Heat-bath dynamics of the paths of a 3-state Markov chain

A doubly infinite sequence of the letters a, b, c is a stationary Markov chain, whose transition matrix is [[3,3,0], [1,1,4], [1,3,2]]/6. At rate 1 each site is redrawn given all the others. Bound the generator's gap Δ in equilibrium.

All bounds are rounded outwards (lower ones down, upper ones up). The percentage width comes from the printed bounds, as does the percentage after “at least”, which is rounded down.

Minus the generator is H = Σhᵢ, with projectors hᵢ = 1 − (conditional average over site i). In each context, with a dot for that site, the odds of a:b:c are
3:1:0 in a·a a·b
3:1:4 in b·a
3:1:12 in b·b
0:1:2 in b·c
3:3:2 in c·a
1:1:2 in c·b
0:3:1 in c·c
Elsewhere its value is forced.
The moves connect all fillings of 2 or more sites, so only constants are invariant.

Path coupling gives Δ ≥ κ if a one-site difference between two copies always heals faster, by κ, than it spreads. The same update rule extends to forbidden configurations, so the copies may pass through those. The difference heals at rate 1, and spreads at the total variation by which it shifts a neighbour's law. When the site beyond is a, b, c, that is:
difference | left | right | worst total
a/b | 0, 1/4, 1/4 | 1/2, 3/4, 2/3 | 1
a/c | 3/4, 3/8, 3/8 | 3/8, 1/2, 1/4 | 5/4
b/c | 3/4, 13/48, 1/2 | 1/4, 1/4, 5/12 | 7/6
So κ = 1 − 5/4 = −1/4, which fails.

H² is H plus anticommutators, and only nearby ones can be negative. They obey {hᵢ,hⱼ} ≥ −c(hᵢ + hⱼ), with c the largest canonical correlation below 1 between the two sites, given the rest. The leading cases, one for each nonzero value:
context | joint weights | c²
a··a | [[9,3,0], [3,1,4], [0,0,0]] | 3/8
a··b | [[9,3,0], [3,1,12], [0,0,0]] | 9/16
a··c | [[0,3,0], [0,1,2], [0,0,0]] | 6²/(3·3·4·2) = 1/2
b··a | [[9,3,0], [3,1,4], [12,12,8]] | 1536x² − 284x + 9 = 0, x = 0.144
b··b | [[9,3,0], [3,1,12], [12,12,24]] | 1536x² − 386x + 9 = 0, x = 0.225
b··c | [[0,3,0], [0,1,2], [0,12,4]] | 23/144
c··a | [[9,3,0], [9,3,12], [6,6,4]] | (64x − 3)(16x − 3) = 0, x = 3/16
c··b | [[3,1,0], [3,1,12], [2,2,4]] | 1024x² − 312x + 9 = 0, x = 0.272
c··c | [[0,3,0], [0,3,6], [0,6,2]] | 13/48
So c ≤ 3/4: H² ≥ (1 − 2c)H has coefficient −1/2 and fails.

The transfer matrix on a, b, c is [[3,3,0], [1,1,4], [1,3,2]]/6. From (3x + 1)(3x − 1)(x − 1) = 0 its top eigenvalue is 1, with left vector (2, 3, 3) and right (1, 1, 1). So P(aa) = 1/8, P(ab) = 1/8, P(ba) = 1/16, P(bb) = 1/16, P(bc) = 1/4, P(ca) = 1/16, P(cb) = 3/16, P(cc) = 1/8.

Upper bounds. A test function Σₓe^(ikx)uₓ gives Δ ≤ f/S, its Dirichlet form over its variance, per site. Below, [w] is 1 where the string w occurs and 0 elsewhere. For u = [a] at k = 0, f sums probability × rate × |change|² over one direction of each move that contributes: (c→a)a 1/16 × 3/8 × 1; a(b→a)a 1/48 × 3/4 × 1; a(b→a)b 1/48 × 3/4 × 1; b(b→a)a 1/96 × 3/8 × 1; b(b→a)b 1/96 × 3/16 × 1; b(c→a)b 1/8 × 3/16 × 1; c(b→a)a 1/32 × 3/8 × 1; c(b→a)b 1/32 × 1/4 × 1; c(c→a)b 1/16 × 1/4 × 1. S is the Fourier sum of the covariances at all distances. The best few distinct bounds from each length of string, with k the best multiple of π/2 or π/3 for each u:
u | mean | covariance at distance 0, 1, … | k | S | f | Δ ≤
[a] | 1/4 | 3/16, 1/16, 1/48 | 0 | 3/8 | 61/512 | 61/192
[b] | 3/8 | 15/64, −5/64, 5/192 | π | 15/32 | 701/4608 | 0.325
[a] − [c] | −1/8 | 39/64, 11/64, 13/192 | 0 | 147/128 | 1853/4608 | 0.351
[b] − [c] | 0 | 3/4, −1/4, 1/12 | π | 3/2 | 2309/4608 | 0.335
[aa] | 1/8 | 7/64, 3/64, 1/64 | 0 | 1/4 | 15/128 | 15/32
[bc] | 1/4 | 3/16, −1/16, 1/48 | π | 3/8 | 7/36 | 14/27
[aaa] | 1/16 | 15/256, 7/256, 3/256 | 0 | 19/128 | 25/256 | 25/38
[bcb] | 1/8 | 7/64, −1/64, 5/192 | π | 7/32 | 151/1152 | 151/252
Optimizing u on 2, 3, 4, 5, 6 sites (5, 13, 34, 89, 233 parameters, 0.3 s) gives Δ ≤ 0.3029, 0.2947, 0.29414, 0.29405, 0.29404 at k = 0.

Lower bounds. Let εₘ be the least nonzero level of m consecutive terms with the worst fixed boundary. Terms more than 1 apart commute, so their products are ≥ 0, and ‖h‖ ≤ 1. Squaring the block and adding its translates, as Knabe did, then gives Δ ≥ (mεₘ − 1)/(m − 1). Gosset and Mozgunov's weights j(m + 1 − j) on the terms give (28/27)(ε₆ − 3/28) at m = 6. A semidefinite program also finds a γ for which H² − γH splits into positive m-term pieces and positive distant products, so Δ ≥ γ.
m | largest matrix | εₘ ≥ | that boundary | Knabe | Gosset–Mozgunov | unknowns in the program | γ | seconds
2 | 8 | 1/4 | a…b | none | none | 16 | 0.219 | 0.04
3 | 21 | 0.2587 | a…c | none | none | 155 | 0.282 | 0.09
4 | 55 | 0.2593 | a…b | 0.0124 | 0.0705 | 1180 | 0.2918 | 1
5 | 144 | 0.2627 | a…c | 0.0783 | 0.131 | 8394 | 0.29340 | 102
6 | 377 | 0.2628 | a…b | 0.115 | 0.161 | – | not run | 0.4

So 0.29340 ≤ Δ ≤ 0.29404, a width of 0.22% of the upper bound. The level ε₆ ≤ 0.2629, with 35, 40, 12, 8, 3, 2% of its energy on successive terms, lies at least 10% below Δ: the ends put it inside the bulk gap.